Searching for the best lower bound from a fixed number of operators: 6 electrons in 6 orbitals of carbon disulfide with its S1–C–S3 angle at 95°

Carbon disulfide (CS₂, SMILES S=C=S, with its heavy atoms numbered from the left), with its S1–C–S3 angle set to 95°. It lies in the yz plane. Bond lengths in Å: S1–C, C–S3 1.55. We keep 6 electrons in 6 localized RHF/cc-pVDZ orbitals, and freeze the other 32. Filled in the mean field: 1 = σ(S1–C), 2 = πx(S1–C), 3 = π(S1–C). Empty: 4 = πx*(S1–C–S3), 5 = σ*(S1–C–S3), 6 = σ*(S1–C).

Let a_p and b_p remove an up and a down electron from orbital p, and E_pq = a_p†a_q + b_p†b_q. Then H = Σ h_pq E_pq + ½ Σ (pq|rs) (E_pq E_rs − δ_qr E_ps) is defined by these rounded integrals, with h_pq = h_qp and (pq|rs) = (qp|rs) = (rs|pq). Any others are set to zero. That can drop small repulsion integrals, apart from their mean field, which we add to h. With that and the rounding, this H is only a model of the active space. Energies are in millihartree.
h11 = −3321, h22 = −2467, h33 = −2448, h44 = −2065, h55 = −2099, h66 = −2184, h13 = −37, h15 = 108, h16 = −19, h24 = −14, h35 = −60, h36 = −46, h56 = 55
(11|11) = 702, (11|22) = 445, (11|33) = 435, (11|44) = 448, (11|55) = 465, (11|66) = 545, (22|22) = 431, (22|33) = 383, (22|44) = 350, (22|55) = 334, (22|66) = 415, (33|33) = 418, (33|44) = 336, (33|55) = 360, (33|66) = 410, (44|44) = 440, (44|55) = 416, (44|66) = 392, (55|55) = 469, (55|66) = 400, (66|66) = 497
(12|12) = 48, (13|13) = 49, (14|14) = 28, (15|15) = 35, (16|16) = 107, (23|23) = 21, (24|24) = 73, (25|25) = 8, (26|26) = 25, (34|34) = 13, (35|35) = 74, (36|36) = 31, (45|45) = 18, (46|46) = 25, (56|56) = 24
(11|13) = −9, (11|15) = −53, (11|16) = −55, (11|24) = −43, (11|35) = −26, (11|36) = 38, (11|56) = 33, (22|13) = 16, (22|15) = −12, (22|16) = 27, (22|24) = 38, (22|35) = 34, (22|56) = 16, (33|13) = 20, (33|16) = 18, (33|24) = 23, (33|35) = 40, (33|36) = 5, (33|56) = 8, (44|13) = −13, (44|15) = −21, (44|16) = −68, (44|24) = −65, (44|35) = −46, (44|36) = 27, (44|56) = 17, (55|13) = −5, (55|15) = −21, (55|16) = −74, (55|24) = −60, (55|35) = −59, (55|36) = 31, (55|56) = 19, (66|13) = −11, (66|15) = −20, (66|16) = −18, (66|36) = 10, (66|56) = 16
(12|14) = −20, (12|23) = 4, (12|26) = 14, (12|34) = 13, (12|45) = 6, (12|46) = 27, (13|15) = −11, (13|16) = 34, (13|24) = 21, (13|35) = 32, (13|56) = 20, (14|23) = 6, (14|26) = 13, (14|34) = −10, (14|46) = −21, (15|16) = 13, (15|24) = 13, (15|35) = 4, (15|36) = 6, (15|56) = −22, (16|24) = 64, (16|35) = 60, (16|36) = −25, (23|25) = 6, (23|34) = 5, (23|45) = 10, (23|46) = −4, (24|35) = 56, (24|36) = −20, (25|34) = 7, (25|45) = −5, (34|45) = −4, (34|46) = 9, (35|36) = −19, (35|56) = 4

E₀ is the lowest energy of this finite-basis H for 6 electrons with total spin 0. ⟨H⟩ is linear in the moments γ_pq = ⟨E_pq⟩ and Γ(pq|rs) = ⟨E_pq E_rs⟩ − δ_qr γ_ps, the spin-free one- and two-electron reduced density matrices (RDMs). As H is real, we can take the state to be real, with γ_pq = γ_qp and Γ(pq|rs) = Γ(rs|pq) = Γ(qp|sr). Minimizing ⟨H⟩ over all values of the moments that meet a chosen set of necessary conditions is a semidefinite program, and gives a lower bound (the variational 2-RDM method, or bootstrap).

Our operators are the excitations E_pq, the triplet excitations M_pq = √6 b_p†a_q, the singlet pairs S_pq = b_q a_p + b_p a_q, the triplet pairs T_pq = √6 a_q a_p, the hole pairs S† and T†, and c_p = √2 a_p and c†. The square roots only clear fractions. Averaging a state over all directions of its spin leaves γ and Γ unchanged, so we always do so, for trial states too. Then γ and Γ determine the averages of our operators' products. Normal ordering gives
⟨E_pq†E_rs⟩ = δ_pr γ_qs + Γ(qp|rs)
⟨M_pq†M_rs⟩ = 3δ_pr γ_qs − Γ(qp|rs) − 2Γ(qs|rp)
⟨T_pq†T_rs⟩ = Γ(pr|qs) − Γ(ps|qr)
For holes, add 2δ_pq w_rs + 2δ_rs w_pq − δ_ps w_rq − δ_rq w_ps to each Γ(pq|rs), where w = δ − γ.

The N-representability conditions that we impose are:
- Sum rules, two for the number of electrons and one for the total spin: Σ γ_pp = 6, Σ_r Γ(pq|rr) = 5γ_pq and Σ_r Γ(pr|rq) = −γ_pq.
- Box bounds: 0 ≤ γ_pp ≤ 2, 0 ≤ Γ(pp|qq) ≤ 4, and any other γ is within ±1 and Γ within ±2.
- ⟨A†A⟩ ≥ 0 for each single operator A above.
- The square O†O has ⟨O†O⟩ ≥ 0 for every real combination O of the operators in a chosen basis, so that their moment matrix ⟨A†B⟩ is positive semidefinite. It has a block for each type of operator, and the constant 1 counts as type E. Complete blocks give the P (S, T), Q (S†, T†) and G (E, M) conditions.

This H is small enough to diagonalize, so we do that first. To make a trial state, we take the main kets of the exact lowest state, and optimize and round their amplitudes. This trial state, which we don't normalize, gives an upper bound. In its kets, pq creates the singlet pair a_p†b_q† + a_q†b_p†, and pp creates a_p†b_p†.
ψ = 500|11 22 33⟩ − 59|11 22 55⟩ − 46|11 33 44⟩ − 27|11 22 35⟩ − 27|11 24 35⟩ + 24|11 22 56⟩ − 24|22 33 66⟩ − 21|11 24 33⟩ − 19|11 22 66⟩ − 13|16 22 35⟩ − 12|16 24 33⟩ + 11|11 24 36⟩ − 11|11 33 66⟩ − 10|11 24 55⟩ − 10|13 22 66⟩ + 9|11 23 45⟩ + 9|12 33 46⟩ + 9|16 22 33⟩ − 9|22 33 55⟩ − 8|11 22 44⟩ − 8|11 35 44⟩ + 8|13 22 56⟩ − 7|22 33 44⟩ − 6|15 22 33⟩ − 5|13 22 44⟩ − 4|11 23 46⟩ + 4|11 24 56⟩ − 4|16 22 55⟩ + 4|22 55 66⟩ + 4|33 44 66⟩ − 3|15 24 33⟩ + 3|16 24 55⟩ − 3|16 33 44⟩ + 3|16 35 44⟩ + 3|24 35 66⟩ + 2|15 24 66⟩ + 2|16 44 55⟩ + |16 23 45⟩
Its energy is U ≈ −10163.878, and its correlation energy, counted from its first ket, is 59. The orbitals hold 1.98, 1.95, 1.93, 0.05, 0.06 and 0.03 electrons. By the gap we mean U minus the lower bound, and by a gain or loss a rise or fall of the lower bound. We also solve with complete blocks beforehand, and use that bound and E₀ to judge our progress and decide when to stop.

We start with the operators that act only within orbitals {1, 2, 4, 6} or {3, 5}:
Complete blocks: c, c†
Block E: all but E13, E15, E23, E25, E31, E32, E34, E36, E43, E45, E51, E52, E54, E56, E63 and E65
Block M: all but M13, M15, M23, M25, M31, M32, M34, M36, M43, M45, M51, M52, M54, M56, M63 and M65
Block S: all but S13, S15, S23, S25, S34, S36, S45 and S56
Block S†: all but S13†, S15†, S23†, S25†, S34†, S36†, S45† and S56†
Block T: T12, T14, T16, T24, T26, T35, T46
Block T†: T12†, T14†, T16†, T24†, T26†, T35†, T46†
The bound is then −13030.

We may add 10 operators, and want the smallest gap. We first choose them greedily. At each step we look for single operators or small groups that would rule out the current minimizer, and shortlist them, mainly by cheap estimates that use ψ. We try each candidate by solving again, and keep the one that raises the bound most per operator. Those that we show or work through are picked afterwards: the winner, and a sample that favours large gains and violations. Choices are made before rounding, and ties or very near ties are broken arbitrarily. Gains, losses and computed bounds follow from the rounded gaps, so a very small gain or loss shows as zero. Moments, matrix entries, weights and other diagnostics are each rounded from unrounded values, so they can disagree in the last digits, or show as zero when small. Numbers are computed in floating point unless they are called proved. Proved bounds are rounded outwards, and the windows between them come from the printed numbers, as do percentages. By the minimizer we mean the optimal moments, taken near their analytic centre if they aren't unique.

The dual solution is a certificate: it writes ⟨H⟩ as the bound plus nonnegative terms, such as weighted squares. A term's slack is its value in ψ, so the slacks add up to the gap and show where the bound, or ψ, falls short. In a tight certificate, an operator's square can therefore have a large weight only if the operator nearly annihilates ψ. A certificate's split into squares isn't unique, so squares that we quote in different places can come from different splits.

Step 1. The gap is 2866. We try 29 candidates, and show 8.
Terms with most slack, taking at most one from each block: 68(2 + Γ(13|16)) has 136; 64(2 + Γ(13|35)) has 129.
(a) The minimizer has Γ(15|61) = −2 (0.02 in ψ; coefficient 26 in ⟨H⟩, counting every term with this moment), Γ(11|56) = −2 (−0.04 in ψ; coefficient 66 in ⟨H⟩), γ11 = 1.95, γ66 = 0.05, Γ(11|11) = 1.94, Γ(55|66) = 0.06 and Γ(56|65) = −0.03. For O = M11 − M56,
⟨O†O⟩ = [3γ11 − 3Γ(11|11)] + [3γ66 − 2Γ(55|66) − Γ(56|65)] + 2[Γ(11|56) + 2Γ(15|61)] = 0.03 + 0.06 − 12.00 = −11.91, against 0.1 in ψ.
Adding M56 would constrain Γ(36|55), Γ(35|63), Γ(11|56), Γ(15|61) and 6 more, whose box-bound terms have slack 81 + 76 + 67 + 53 + 74 = 351. It gains 261.
(b) The minimizer has Γ(16|63) = 2 (−0.02 in ψ; coefficient −50 in ⟨H⟩) and Γ(12|43) = −2 (0.00 in ψ; coefficient 26 in ⟨H⟩). For A = M13, B = M24 and C = M66,
⟨A†A⟩ = 3γ33 − 2Γ(11|33) − Γ(13|31) = 0.05
⟨A†B⟩ = −2Γ(12|43) − Γ(13|42) = 6, ⟨B†B⟩ = 3γ44 − 2Γ(22|44) − Γ(24|42) = 0.10
⟨A†C⟩ = −Γ(13|66) − 2Γ(16|63) = −6, ⟨B†C⟩ = −Γ(24|66) − 2Γ(26|64) = 0.01, ⟨C†C⟩ = 3γ66 − 3Γ(66|66) = 0.02
So O = A − 0.7B + 0.7C has ⟨O†O⟩ = −17, against 0.1 in ψ.
Adding M13 would constrain Γ(13|16), Γ(13|35), Γ(13|53), Γ(13|61) and 14 more, whose box-bound terms have slack 136 + 129 + 128 + 126 + 863 = 1382. It gains 953.
(c) The minimizer has Γ(13|33) = −2 (0.00 in ψ; coefficient 40 in ⟨H⟩), γ13 = 0.07, γ33 = 1.89, Γ(11|33) = 3.74, Γ(13|31) = −1.87 and Γ(33|33) = 1.85. For O = M31 − M33,
⟨O†O⟩ = [3γ11 − 2Γ(11|33) − Γ(13|31)] + [3γ33 − 3Γ(33|33)] − 2[3γ13 − 3Γ(13|33)] = 0.24 + 0.12 − 12.42 = −12.06, against 0.2 in ψ.
Adding M31 would constrain Γ(13|16), Γ(13|35), Γ(13|53), Γ(13|61) and 14 more, whose box-bound terms have slack 136 + 129 + 128 + 126 + 863 = 1382. It gains 879.
Gains from other candidates: E31 → 913; E63 → 757; M23 → 405; S13 → 681; S13† → 731.
We keep M13, which moves an electron from π(S1–C) to σ(S1–C) and flips its spin. Since M13 puts an electron into the nearly full σ(S1–C), it nearly annihilates ψ, and its square averages to only 0.039 there. The new certificate has M13 in the square of M13 − 0.16 M16 − 0.12 M61 − 0.11 M35 + …, with weight 97, and its cross terms with M13 supply 64 of the coefficient 76 of Γ(11|36) in ⟨H⟩.

Step 2. The gap is 1913. We try 29 candidates, and show 14.
(a) The minimizer has Γ(24|63) = 2 (−0.03 in ψ; coefficient −40 in ⟨H⟩), Γ(36|44) = −2 (−0.01 in ψ; coefficient 54 in ⟨H⟩), γ44 = 0.11, γ66 = 0.11, Γ(24|42) = 0.04, Γ(24|44) = 0.02, Γ(36|63) = −0.11 and Γ(44|44) = 0.03. For O = E36 − 0.7 E24 + 0.7 E44,
⟨O†O⟩ = [γ66 + Γ(36|63)] + 0.49[γ44 + Γ(24|42)] + 0.49[γ44 + Γ(44|44)] − 1.4Γ(24|63) + 1.4Γ(36|44) − 0.98Γ(24|44) = 0.00 + 0.07 + 0.07 − 2.80 − 2.80 − 0.02 = −5.48, against 0.10 in ψ.
Adding E36 would constrain Γ(36|55), Γ(16|36), Γ(36|44), Γ(24|63) and 5 more, whose box-bound terms have slack 100 + 98 + 84 + 81 + 269 = 632. It gains 682.
(b) The minimizer has Γ(13|35) = −2 (0.02 in ψ; coefficient 64 in ⟨H⟩) and Γ(13|44) = 2 (0.00 in ψ; coefficient −26 in ⟨H⟩). For A = E31, B = E35 and C = E44,
⟨A†A⟩ = γ11 + Γ(13|31) = 0.15
⟨A†B⟩ = γ15 + Γ(13|35) = −2.11, ⟨B†B⟩ = γ55 + Γ(35|53) = 0.17
⟨A†C⟩ = Γ(13|44) = 2, ⟨B†C⟩ = Γ(35|44) = 0.05, ⟨C†C⟩ = γ44 + Γ(44|44) = 0.14
So O = A + 0.7B − 0.7C has ⟨O†O⟩ = −5.5, against 0.12 in ψ.
Adding E31 would constrain Γ(13|35), Γ(13|24), Γ(13|42), Γ(13|61) and 3 more, whose box-bound terms have slack 87 + 72 + 58 + 56 + 122 = 395. It gains 404.
(c) The minimizer has Γ(15|61) = −2 (0.02 in ψ; coefficient 26 in ⟨H⟩), Γ(11|56) = −2 (−0.04 in ψ; coefficient 66 in ⟨H⟩), γ11 = 1.89, Γ(11|11) = 1.87, Γ(55|66) = 0.01 and Γ(56|65) = −0.01. For O = M11 − M56,
⟨O†O⟩ = [3γ11 − 3Γ(11|11)] + [3γ66 − 2Γ(55|66) − Γ(56|65)] + 2[Γ(11|56) + 2Γ(15|61)] = 0.06 + 0.32 − 12.00 = −11.62, against 0.1 in ψ.
Adding M56 would constrain Γ(36|55), Γ(35|63), Γ(11|56), Γ(15|61) and 5 more, whose box-bound terms have slack 100 + 76 + 67 + 53 + 68 = 364. It gains 218.
Gains from other candidates: E13 → 415; E31, E36 and E63 → 1044; E51 → 328; E63 → 628; M15 → 456; M36 → 466; M63 → 379; S13 → 316; S34 → 138; S15† → 260; T13† → 113.
We keep E36, which moves an electron from σ*(S1–C) to π(S1–C). Since E36 takes an electron from the nearly empty σ*(S1–C), it nearly annihilates ψ, and its square averages to only 0.014 there. The new certificate has E36 in the square of E36 + 0.55 E55 − 0.26 E61 − 1.11 + …, with weight 96, and its cross terms with E36 supply all of the coefficient −50 of Γ(16|36) in ⟨H⟩.

Step 3. The gap is 1231. We try 25 candidates, and show 8.
Slack in each block or other part of the certificate, leaving out any that rounds to zero: box bounds 1112, single operators 1, E 44, M 45, S 7, S† 11, T 1, c 6, c† 4.
Terms with most slack: 64(2 − Γ(11|15)) has 129; 43(2 + Γ(13|35)) has 87; 42(2 + Γ(13|22)) has 85.
(a) The minimizer has Γ(11|15) = 2 (−0.02 in ψ; coefficient −106 in ⟨H⟩), γ11 = 1.79, γ15 = −0.05, γ55 = 0.36, Γ(11|11) = 1.76, Γ(11|55) = 0.69 and Γ(15|51) = −0.36. For O = M11 + M15,
⟨O†O⟩ = [3γ11 − 3Γ(11|11)] + [3γ55 − 2Γ(11|55) − Γ(15|51)] + 2[3γ15 − 3Γ(11|15)] = 0.09 + 0.06 − 12.30 = −12.15, against 0.1 in ψ.
Adding M15 would constrain Γ(11|15), Γ(13|35), Γ(11|56), Γ(15|61) and 7 more, whose box-bound terms have slack 129 + 87 + 67 + 53 + 235 = 571. It gains 440.
(b) The minimizer has Γ(13|42) = −2 (0.00 in ψ; coefficient 42 in ⟨H⟩), Γ(13|44) = 2 (0.00 in ψ; coefficient −26 in ⟨H⟩), γ33 = 1.64, γ44 = 0.13, Γ(13|31) = −1.43, Γ(24|42) = 0.01, Γ(24|44) = 0.01 and Γ(44|44) = 0.05. For O = E13 + 0.7 E24 − 0.7 E44,
⟨O†O⟩ = [γ33 + Γ(13|31)] + 0.49[γ44 + Γ(24|42)] + 0.49[γ44 + Γ(44|44)] + 1.4Γ(13|42) − 1.4Γ(13|44) − 0.98Γ(24|44) = 0.21 + 0.07 + 0.09 − 2.80 − 2.80 − 0.01 = −5.24, against 0.06 in ψ.
Adding E13 would constrain Γ(13|35), Γ(13|22), Γ(13|24), Γ(13|42) and Γ(13|44), whose box-bound terms have slack 87 + 85 + 72 + 58 + 4 = 306. It gains 363.
(c) The minimizer has Γ(13|22) = −2 (0.02 in ψ; coefficient 32 in ⟨H⟩) and Γ(12|23) = 0.93 (−0.01 in ψ; coefficient 8 in ⟨H⟩). For A = T12† and B = T23†,
⟨A†A⟩ = 6 − 3γ11 − 3γ22 + Γ(11|22) − Γ(12|21) = 0.05
⟨A†B⟩ = 3γ13 + Γ(12|23) − Γ(13|22) = 3.74, ⟨B†B⟩ = 6 − 3γ22 − 3γ33 + Γ(22|33) − Γ(23|32) = 0.26
So O = A − B has ⟨O†O⟩ = −7.2, against 0.03 in ψ.
Adding T23† would constrain Γ(13|22), Γ(13|42) and Γ(23|62), whose box-bound terms have slack 85 + 58 + 16 = 159. It gains 164.
Gains from other candidates: E15 → 399; E31 → 348; E34 → 206; E43 → 149; M65 → 137.
We keep M15, which moves an electron from σ*(S1–C–S3) to σ(S1–C) and flips its spin. The new certificate has M15 in the square of M33 − 0.78 M15 − 0.47 M35 + 0.33 M16 + …, with weight 33, and its cross terms with M15 supply 34 of the coefficient 66 of Γ(11|56) in ⟨H⟩.

Step 4. The gap is 791. We try 27 candidates, and show 13.
Slack by part: box bounds 686, single operators 2, E 43, M 36, S 4, S† 7, c 13.
(a) The minimizer has Γ(13|24) = −2 (0.00 in ψ; coefficient 42 in ⟨H⟩), Γ(13|44) = 2 (0.00 in ψ; coefficient −26 in ⟨H⟩), γ11 = 1.86, γ44 = 0.10, Γ(13|31) = −1.68, Γ(24|42) = 0.03, Γ(24|44) = 0.01 and Γ(44|44) = 0.05. For O = E31 + 0.7 E24 − 0.7 E44,
⟨O†O⟩ = [γ11 + Γ(13|31)] + 0.49[γ44 + Γ(24|42)] + 0.49[γ44 + Γ(44|44)] + 1.4Γ(13|24) − 1.4Γ(13|44) − 0.98Γ(24|44) = 0.18 + 0.06 + 0.07 − 2.80 − 2.80 − 0.01 = −5.30, against 0.12 in ψ.
Adding E31 would constrain Γ(13|44), Γ(13|24), Γ(13|42) and Γ(13|22), whose box-bound terms have slack 77 + 72 + 58 + 11 = 218. It gains 249.
(b) The minimizer has Γ(13|42) = −2 (0.00 in ψ; coefficient 42 in ⟨H⟩) and γ33 = 1.76. For O = E13 + 0.7 E24 − 0.7 E44,
⟨O†O⟩ = [γ33 + Γ(13|31)] + 0.49[γ44 + Γ(24|42)] + 0.49[γ44 + Γ(44|44)] + 1.4Γ(13|42) − 1.4Γ(13|44) − 0.98Γ(24|44) = 0.08 + 0.06 + 0.07 − 2.80 − 2.80 − 0.01 = −5.40, against 0.06 in ψ.
Adding E13 would constrain Γ(13|44), Γ(13|24), Γ(13|42) and Γ(13|22), whose box-bound terms have slack 77 + 72 + 58 + 11 = 218. It gains 253.
(c) The minimizer has Γ(14|32) = −2 (0.00 in ψ; coefficient 12 in ⟨H⟩) and Γ(12|34) = −2 (0.00 in ψ; coefficient 26 in ⟨H⟩). For A = M21 and B = M34,
⟨A†A⟩ = 3γ11 − 2Γ(11|22) − Γ(12|21) = 0.23
⟨A†B⟩ = −Γ(12|34) − 2Γ(14|32) = 6, ⟨B†B⟩ = 3γ44 − 2Γ(33|44) − Γ(34|43) = 0
So O = A − B has ⟨O†O⟩ = −12, against 0.2 in ψ.
Adding M34 would constrain Γ(13|44), Γ(13|42), Γ(12|34), Γ(14|34) and 4 more, whose box-bound terms have slack 77 + 58 + 52 + 40 + 96 = 323. It gains 274.
Gains from other candidates: E13, E15 and E51 → 414; E34 → 249; E43 → 156; M23 → 240; M56 → 80; M65 → 76; S36 → 92; S13† → 136; T34 → 138; T34† → 141.
We keep M34, which moves an electron from πx*(S1–C–S3) to π(S1–C) and flips its spin.

In tables, O combines the new operators, and perhaps some already in the basis, so that its square has a negative average at the minimizer.

Steps 5 to 10, showing only what we keep:
step | gap | add | O | ⟨O†O⟩ | in ψ | gain
5 | 517 | E15 | E15 + E16 | −4.2 | 0.03 | 152
6 | 365 | M23 | M12 − M23 | −12 | 0.1 | 142
7 | 223.0 | E56 | E56 + 0.9 E55 | −3.7 | 0.04 | 80.7
8 | 142.3 | E13 | E13 + 0.5 E42 | −0.80 | 0.51 | 61.7
9 | 80.6 | E54 | E21 + E54 | −3.8 | 0.09 | 23.0
10 | 57.6 | E65 | E13 + 0.9 E65 − 0.7 E15 | −0.17 | 0.024 | 8.9

With 10 operators added, the bound is −10212.6 and the gap is 48.7.

Later choices can make earlier ones redundant, so we next try swaps. We take out each of the added operators in turn, try up to 20 likely others in its place, and list the best of them. For up to seven rounds we make the best swap, unless it gains very little. After the first round, a table may show only the best swap and a random sample of the others.

Swap 1. The gap is 48.7.
Slack by part: single operators 0.5, E 26.5, M 12.8, S 1.7, S† 3.5, T 0.1, c 3.6.
Terms with most slack: the square of E36 − 0.94 E16 − 0.82 E22 + 2.94 + … with weight 73 has 17; the square of M13 + 0.68 M35 + 0.6 M16 + 0.48 M44 + … with weight 18 has 5; the square of c6 + 0.72 c5 + 0.04 c3 − 0.03 c1 with weight 145 has 3.5.
take out | gap without it | put in | gap then
E13 | 107.6 | E31 | 51.4
E15 | 116.0 | E51 | 56.7
E36 | 488 | M36 | 89.1
E54 | 71.9 | E45 | 48.8
E56 | 55.9 | M65 | 43.2
E65 | 57.6 | M36 | 49.1
M13 | 63.2 | M31 | 44.7
M15 | 55.9 | E31 | 44.8
M23 | 125.4 | E23 | 46.4
M34 | 141.0 | E34 | 48.5
Without E56, the minimizer has γ56 = −0.12 (−0.02 in ψ; coefficient 110 in ⟨H⟩) and Γ(56|66) = 0.07 (−0.01 in ψ; coefficient 32 in ⟨H⟩). For A = M66, B = M65 and C = M22,
⟨A†A⟩ = 3γ66 − 3Γ(66|66) = 0.16
⟨A†B⟩ = 3γ56 − 3Γ(56|66) = −0.58, ⟨B†B⟩ = 3γ55 − 2Γ(55|66) − Γ(56|65) = 0.49
⟨A†C⟩ = −Γ(22|66) − 2Γ(26|62) = 0.06, ⟨B†C⟩ = −Γ(22|56) − 2Γ(25|62) = 0.39, ⟨C†C⟩ = 3γ22 − 3Γ(22|22) = 0.19
So O = A + 0.9B − 0.7C has ⟨O†O⟩ = −1.0, against 0.12 in ψ.
We swap E56 for M65.

Swap 2. The gap is 43.2.
The off-diagonal moments that lower the minimizer's energy most, relative to ψ, are Γ(24|35) = −0.34 (−0.23 in ψ; coefficient 112 in ⟨H⟩), Γ(16|36) = 0.27 (0.04 in ψ; coefficient −50 in ⟨H⟩) and Γ(13|16) = −0.16 (0.00 in ψ; coefficient 68 in ⟨H⟩).
take out | gap without it | put in | gap then
E36 | 327 | E63 | 51.4
M13 | 57.4 | M31 | 39.2
M15 | 50.8 | E63 | 40.7
M34 | 135.3 | E34 | 43.3
M65 | 55.9 | E63 | 45.1
Without M13, the minimizer has Γ(14|23) = −1.38 (0.00 in ψ; coefficient 12 in ⟨H⟩), γ11 = 1.95, γ44 = 0.11, Γ(11|33) = 3.60, Γ(13|24) = 0.06, Γ(13|31) = −1.76, Γ(22|44) = 0.05 and Γ(24|42) = 0.05. For O = M24 − M31,
⟨O†O⟩ = [3γ44 − 2Γ(22|44) − Γ(24|42)] + [3γ11 − 2Γ(11|33) − Γ(13|31)] + 2[Γ(13|24) + 2Γ(14|23)] = 0.18 + 0.41 − 5.40 = −4.81, against 0.25 in ψ.
We swap M13 for M31.

Swap 3. The gap is 39.2.
take out | gap without it | put in | gap then
E15 | 110.5 | E51 | 49.4
E54 | 62.4 | E45 | 38.9
E65 | 68.4 | S56 | 46.8
M23 | 116.7 | E23 | 38.2
M34 | 150.8 | E34 | 39.7
Without M23, the minimizer has Γ(12|32) = −2 (0.00 in ψ; coefficient 8 in ⟨H⟩), γ22 = 1.92, γ33 = 1.84, Γ(12|21) = −1.88 and Γ(23|32) = −1.78. For O = E12 + E23,
⟨O†O⟩ = [γ22 + Γ(12|21)] + [γ33 + Γ(23|32)] + 2Γ(12|32) = 0.04 + 0.06 − 4.00 = −3.90, against 0.06 in ψ.
We swap M23 for E23.

Swap 4. The gap is 38.2.
take out | gap without it | put in | gap then
E13 | 187.0 | E31 | 74.7
E15 | 109.7 | E51 | 48.5
E54 | 61.6 | E45 | 35.9
M15 | 49.1 | S13† | 37.2
M34 | 182.0 | E34 | 36.9
Without E54, the minimizer has Γ(12|54) = −2 (0.00 in ψ; coefficient 12 in ⟨H⟩), γ22 = 1.91, γ55 = 0.14, Γ(12|21) = −1.88 and Γ(45|54) = 0.00. For O = E12 + E45,
⟨O†O⟩ = [γ22 + Γ(12|21)] + [γ55 + Γ(45|54)] + 2Γ(12|54) = 0.03 + 0.14 − 4.00 = −3.83, against 0.08 in ψ.
We swap E54 for E45.

Swap 5. The gap is 35.9.
Slack by part: single operators 0.4, E 22.7, M 7.8, S 1.7, S† 3.2, T 0.1.
Terms with most slack: the square of E36 − 0.89 E16 − 0.71 E22 + 2.61 + … with weight 91 has 12; the square of M34 − 0.49 M12 − 0.44 M21 + 0.3 M14 + … with weight 30 has 3.1.
take out | gap without it | put in | gap then
E13 | 182.1 | E31 | 72.1
E36 | 451 | M36 | 71.6
E65 | 64.5 | S56 | 43.5
M31 | 45.3 | E31 | 36.2
M34 | 180.2 | E34 | 33.2
M65 | 47.5 | E63 | 36.2
Without M34, the minimizer has Γ(12|34) = −2 (0.00 in ψ; coefficient 26 in ⟨H⟩), γ11 = 1.97, γ44 = 0.07, Γ(12|21) = −1.89 and Γ(34|43) = −0.07. For O = E21 + E34,
⟨O†O⟩ = [γ11 + Γ(12|21)] + [γ44 + Γ(34|43)] + 2Γ(12|34) = 0.08 + 0.00 − 4.00 = −3.92, against 0.05 in ψ.
We swap M34 for E34.

Swap 6. The gap is 33.2.
take out | gap without it | put in | gap then
E34 | 180.2 | M34 | 35.9
E36 | 520 | E63 | 78.0
E45 | 60.9 | E54 | 36.9
M15 | 41.5 | E63 | 29.93
M31 | 38.8 | E31 | 31.9
M65 | 44.3 | E63 | 34.2
Without M15, the minimizer has Γ(16|36) = 0.28 (0.04 in ψ; coefficient −50 in ⟨H⟩) and Γ(13|61) = 0.06 (0.01 in ψ; coefficient 68 in ⟨H⟩). For A = E16, B = E13, C = E65 and D = E63,
⟨A†A⟩ = γ66 + Γ(16|61) = 0.037
⟨A†B⟩ = γ36 + Γ(13|61) = 0.011, ⟨B†B⟩ = γ33 + Γ(13|31) = 0.029
⟨A†C⟩ = Γ(16|56) = 0.003, ⟨B†C⟩ = Γ(13|56) = −0.055, ⟨C†C⟩ = γ55 + Γ(56|65) = 0.16
⟨A†D⟩ = Γ(16|36) = 0.28, ⟨B†D⟩ = Γ(13|36) = −0.10, ⟨C†D⟩ = γ35 + Γ(36|65) = −0.14, ⟨D†D⟩ = γ33 + Γ(36|63) = 1.84
So O = A − 0.8B − 0.4C − 0.2D has ⟨O†O⟩ = −0.067, against 0.069 in ψ.
We swap M15 for E63.

Swap 7. The gap is 29.93.
take out | gap without it | put in | gap then
E34 | 177.7 | M34 | 35.2
E36 | 86.8 | M36 | 42.8
E45 | 81.2 | E54 | 33.7
E63 | 41.5 | S13† | 32.2
M31 | 44.6 | E31 | 23.40
Without M31, the minimizer has Γ(13|35) = −0.19 (0.02 in ψ; coefficient 64 in ⟨H⟩), γ15 = −0.22 (−0.02 in ψ; coefficient 216 in ⟨H⟩), γ11 = 1.94, γ55 = 0.13, Γ(13|31) = −1.82 and Γ(35|53) = −0.02. For O = E31 + E35,
⟨O†O⟩ = [γ11 + Γ(13|31)] + [γ55 + Γ(35|53)] + 2[γ15 + Γ(13|35)] = 0.12 + 0.11 − 0.82 = −0.59, against 0.16 in ψ.
We swap M31 for E31.

A greedy search favours the blocks that it has already opened. So for each block that lacks more than 6 operators at the start, we also try filling it first, and using the others only once it stops gaining. In both stages we undo any last steps that gain little per operator. These are the operators picked, with the gap after each:
Block E first: E13 → 1932; E36 → 1076; E15 → 606; E34 → 353; E65 → 208.5; E23 → 113.2; E45 → 63.4; E31 → 45.9; E63 → 33.5; E56 → 27.74.
Block M first: M13 → 1913; M36 → 1447; M15 → 1020; M23 → 628; M34 → 387; M56 → 278.7; M25 → 194.7; M45 → 134.4; M32 → 110.3; M31 → 88.3.
Block S first: S13 → 2185; S15 → 1842; S36 → 1507; S34 → 1282; S56 → 1106; S23 → 1011; S25 → 963; S45 → 943; E36 → 538; E13 → 271.1.
Block S† first: S13† → 2135; S15† → 1718; S36† → 1427; S23† → 1143; S56† → 1013; S34† → 929; S25† → 879; E36 → 472; E13 → 245.9; E15 → 124.0.
Block T first: we find no operator or small group in it that is worth adding.
Block T† first: we find no operator or small group in it that is worth adding.
We also try a beam search, with a tighter shortlist. It extends each basis by only its most promising candidates, and keeps the best four such bases of each size, counting those with equal gaps as one. It picks these, with the gap after each: E13 → 1932; E36 → 1076; E15 → 606; E34 → 353; E23 → 242.4; E56 → 113.5; E45 → 64.3; E31 → 44.1; E63 → 32.8; E25 → 21.64.

We can also work downwards, by completing blocks and then repeatedly dropping the new operators that the certificate needs least, until few enough are left:
blocks completed | new operators | gap with them all | left after pruning | gap
E | 16 | 12.29 | E13, E15, E31, E32, E36, E43, E54, E56, E63, E65 | 38.1
M | 16 | 47.9 | M15, M23, M25, M31, M32, M34, M36, M45, M56, M65 | 105.8
all | 64 | 5.04 | E13, E15, E31, E32, E36, E56, E63, E65, M43, S13 | 124.6

The best choice that we kept is E13, E15, E23, E25, E31, E34, E36, E45, E56 and E63, with a gap of 21.64 against the greedy 48.7. It has 4 operators in common with the greedy choice.

Completing every block, which gives all of P, Q and G, would leave a gap of 5.04. Adding the T1 and T2 conditions as well, ⟨O†O + OO†⟩ ≥ 0 for every cubic O, would leave 1.224.

The sum-of-squares certificate for the conditions that we chose, rounded to rational numbers and verified in exact arithmetic, proves E₀ ≥ −10185.53. These are some of its main squares:
weight | operator | slack
257 | E16 + 0.31 E24 + 0.26 E35 − 0.68 + … | 3.0
124 | E56 + 0.36 E31 − 0.21 E33 + 0.7 + … | 1.5
88 | E13 + 0.32 E33 + 0.27 E35 − 1.11 + … | 0.9
78 | E24 + 0.47 E35 + 0.41 E33 − 1.33 + … | 0.9
61 | S11† + 0.25 S33† + 0.19 S22† + 0.1 S16† + … | 1.0
27 | M16 + 0.81 M24 + 0.46 M35 − 0.42 M22 + … | 0.9

With the trial state, we have proved −10185.53 ≤ E₀ ≤ −10163.87, a window of 21.66, or 37% of ψ's correlation energy. Our earlier diagonalization gave E₀ ≈ −10164.92, so the lower bound is off by 20.61 and the upper by 1.05.